Handy–Bessis bounds for the potential −2/r + 0.5r² − 0.5r⁴ + r⁶ (four dimensions, ℓ = 0)

A particle in four dimensions has H = p² + V(r), with V = −2/r + 0.5r² − 0.5r⁴ + r⁶ and ħ = 2m = 1. Its angular momentum is ℓ = 0. Bound the lowest level of this sector, E₀.

Bounds, including derived ones, are rounded outwards (lower ones down, upper ones up). Widths come from the printed numbers.

The reduced radial function u obeys −u″ + Uu = Eu, with U = 0.75r⁻² − 2r⁻¹ + 0.5r² − 0.5r⁴ + r⁶, and vanishes at the origin like r^(3/2). The lowest state has no node, so μₜ = ∫rᵗ Gu dr, with G = r^(3/2), are the moments of a positive measure. For a test function Gh, (H − E)Gh = GR with
  R = −h″ − 3r⁻¹h′ + (r⁶ − 0.5r⁴ + 0.5r² − 2r⁻¹ − E)h.
At E = E₀, ∫GRu dr = 0. Taking h = rᵗ gives
  μₜ₊₆ − 0.5μₜ₊₄ + 0.5μₜ₊₂ − Eμₜ − 2μₜ₋₁ − t(t + 2)μₜ₋₂ = 0
With μ₀ = 1, in terms of E, μ₁, μ₋₁, μ₂, μ₃, μ₄ and μ₅,
  μ₆ = E + 2μ₋₁ − 0.5μ₂ + 0.5μ₄
  μ₇ = 2 + Eμ₁ + 3μ₋₁ − 0.5μ₃ + 0.5μ₅
  μ₈ = 8 + 0.5E + 2μ₁ + μ₋₁ − 0.25μ₂ + Eμ₂ − 0.25μ₄
  μ₉ = 1 + 15μ₁ + 0.5Eμ₁ + 1.5μ₋₁ + 2μ₂ − 0.25μ₃ + Eμ₃ − 0.25μ₅

Their Hankel matrix must be positive, also when weighted by r⁻¹. For instance,
  μ₄μ₆ − μ₅² = Eμ₄ − 0.5μ₂μ₄ + 0.5μ₄² + 2μ₄μ₋₁ − μ₅² ≥ 0
  μ₅μ₇ − μ₆² = −E² + Eμ₂ − Eμ₄ + 2μ₅ − 4Eμ₋₁ + Eμ₁μ₅ − 0.25μ₂² + 0.5μ₂μ₄ + 2μ₂μ₋₁ − 0.5μ₃μ₅ − 0.25μ₄² − 2μ₄μ₋₁ + 0.5μ₅² + 3μ₅μ₋₁ − 4μ₋₁² ≥ 0
Where that fails, some h has R > 0, which the integral above forbids at E₀. At E = 2.6,
  h = r² − 3.7r + 3.5
  h′ = 2r − 3.7
  h″ = 2
  R = r⁸ − 3.7r⁷ + 3r⁶ + 1.85r⁵ − 1.25r⁴ − 1.85r³ − 0.85r² + 7.62r − 9.7 + 4.1r⁻¹
R is positive for r > 0, with minimum 0.20 at r ≈ 0.932. As h > 0 too, the local energy E + R/h exceeds E, and E₀ > 2.6 (Barta).
At E = 3.9,
  h = r⁴ − 5.2r³ + 7r² + 2.5r − 7.35
  h′ = 4r³ − 15.6r² + 14r + 2.5
  h″ = 12r² − 31.2r + 14
  R = r¹⁰ − 5.2r⁹ + 6.5r⁸ + 5.1r⁷ − 10.35r⁶ − 3.85r⁵ + 3.275r⁴ + 19.53r³ − 44.575r² + 54.25r − 32.335 + 7.2r⁻¹
R is positive for r > 0, with minimum 0.057 at r ≈ 1.34. Here h changes sign at r ≈ 1.80. Kept only where h < 0, so that hR < 0, the test function is a trial state of energy below E, so E₀ < 3.9.
The table has the best bounds found as more moments are used, each with an exactly checked h. Diagonalization guides the search for E. The interval's width is relative to the first excitation energy in this sector, E₁ − E₀ ≈ 11.1.

moments up to | matrix size | E₀ | width | seconds
r⁶ | 4 | none | — | 0.02
r⁸ | 5 | ≥ 2.8 | — | 0.03
r¹⁰ | 6 | [2.9, 3.79] | 0.080 | 0.04
r¹² | 7 | [3.45, 3.68] | 0.021 | 0.06
r¹⁴ | 8 | [3.524, 3.589] | 0.0059 | 0.08
r¹⁶ | 9 | [3.542, 3.558] | 0.0014 | 0.09
r²⁰ | 11 | [3.5517, 3.55253] | 7.5×10⁻⁵ | 0.1
r²⁴ | 13 | [3.552345, 3.552385] | 3.6×10⁻⁶ | 0.2
r²⁸ | 15 | [3.5523753, 3.5523770] | 1.5×10⁻⁷ | 0.3

With moments up to r¹⁰: without the matrix weighted by r⁻¹, only E₀ ≥ 2.3 is found. Any positive factor may multiply both the measure and the test function, which changes the recursion. With moments up to r¹⁰, and factors scaled to the diagonalized state's size:

factor | E₀ | width
exp(−r) | [3.27, 4.7] | 0.13
exp(−2r) | [3.0, 5.3] | 0.21
exp(−6r) | [2.7, 8.1] | 0.49
exp(−0.5r²) | [3.43, 4.2] | 0.069
exp(−r²) | [3.22, 3.73] | 0.046
exp(−3r²) | [−6.0, 6.5] | 1.1

With the factor exp(−r²),
  R = −h″ + (4r − 3r⁻¹)h′ + (r⁶ − 0.5r⁴ − 3.5r² + 8 − 2r⁻¹ − E)h
  μₜ₊₆ − 0.5μₜ₊₄ − 3.5μₜ₊₂ + [4(t + 2) − E]μₜ − 2μₜ₋₁ − t(t + 2)μₜ₋₂ = 0
At E = 3.52,
  h = r⁶ − 4.4r⁵ + 7.2r⁴ − 7.6r³ + 6.72r² − 4.76r + 6.4
  h′ = 6r⁵ − 22r⁴ + 28.8r³ − 22.8r² + 13.44r − 4.76
  h″ = 30r⁴ − 88r³ + 86.4r² − 45.6r + 13.44
  R = r¹² − 4.4r¹¹ + 6.7r¹⁰ − 5.4r⁹ − 0.38r⁸ + 14.44r⁷ + 6.32r⁶ − 80.732r⁵ + 81.536r⁴ + 31.012r³ − 96.1344r² + 60.1952r − 15.568 + 1.48r⁻¹
R is positive for r > 0, with minimum 0.030 at r ≈ 0.723. Also h > 0, so E₀ > 3.52.
At E = 3.8,
  h = r⁴ + 30r³ − 65r² + 60r − 90.4
  h′ = 4r³ + 90r² − 130r + 60
  h″ = 12r² + 180r − 130
  R = r¹⁰ + 30r⁹ − 65.5r⁸ + 45r⁷ − 61.4r⁶ − 135r⁵ + 292.9r⁴ + 274r³ − 560.6r² + 172r + 20.32 + 0.8r⁻¹
R is positive for r > 0, with minimum 1.6 at r ≈ 1.49. Here h changes sign at r ≈ 1.85, so E₀ < 3.8.

moments up to | E₀ with this factor | width | seconds
r⁶ | none | — | 0.02
r⁸ | [2.0, 4.6] | 0.23 | 0.03
r¹⁰ | [3.22, 3.73] | 0.046 | 0.04
r¹² | [3.531, 3.66] | 0.012 | 0.05
r¹⁴ | [3.531, 3.560] | 0.0026 | 0.07
r¹⁶ | [3.5495, 3.5551] | 5.0×10⁻⁴ | 0.08
r²⁰ | [3.55216, 3.552419] | 2.3×10⁻⁵ | 0.1
r²⁴ | [3.552370, 3.5523803] | 9.3×10⁻⁷ | 0.2
r²⁸ | [3.5523761, 3.5523767] | 5.4×10⁻⁸ | 0.3

E₀ is concave in the coefficient of r⁴ in V, with slope ⟨r⁴⟩. The same method gives E₀ ≥ 3.358966 at −0.7 and E₀ ≥ 3.736151 at −0.3. The chords to E₀ ≤ 3.5523767 at −0.5 put ⟨r⁴⟩ in [0.918, 0.968], and diagonalization gives 0.942.

Let E* be the lowest level for ℓ = 1. With test functions r^(5/2) exp(−r²) h,
  R = −h″ + (4r − 5r⁻¹)h′ + (r⁶ − 0.5r⁴ − 3.5r² + 12 − 2r⁻¹ − E)h
  μₜ₊₆ − 0.5μₜ₊₄ − 3.5μₜ₊₂ + [4(t + 3) − E]μₜ − 2μₜ₋₁ − t(t + 4)μₜ₋₂ = 0
  μ₆ = −12 + E + 2μ₋₁ + 3.5μ₂ + 0.5μ₄
  μ₇ = 2 − 16μ₁ + Eμ₁ + 5μ₋₁ + 3.5μ₃ + 0.5μ₅
  μ₈ = 6 + 0.5E + 2μ₁ + μ₋₁ − 18.25μ₂ + Eμ₂ + 3.75μ₄
At E = 8.1,
  h = r⁴ − 5r³ + 8r² − 5.9r + 4.25
  h′ = 4r³ − 15r² + 16r − 5.9
  h″ = 12r² − 30r + 16
  R = r¹⁰ − 5r⁹ + 7.5r⁸ − 3.4r⁷ − 3.25r⁶ + 20.45r⁵ − 10.225r⁴ − 60.85r³ + 58.325r² + 42.39r − 67.625 + 21r⁻¹
R is positive for r > 0, with minimum 0.019 at r ≈ 1.21. Also h > 0, so E* > 8.1.
At E = 9.2,
  h = r⁴ + 100r³ − 140r² + 110r − 316
  h′ = 4r³ + 300r² − 280r + 110
  h″ = 12r² + 600r − 280
  R = r¹⁰ + 100r⁹ − 140.5r⁸ + 60r⁷ − 249.5r⁶ − 405r⁵ + 666.8r⁴ + 1093r³ − 638r² − 1072r + 575.2 + 82r⁻¹
R is positive for r > 0, with minimum 37 at r ≈ 1.43. Here h changes sign at r ≈ 1.76, so E* < 9.2.
Moments up to r²⁸ put E* in [8.4702275, 8.4702281], and E* − E₀ in [4.9178508, 4.9178520].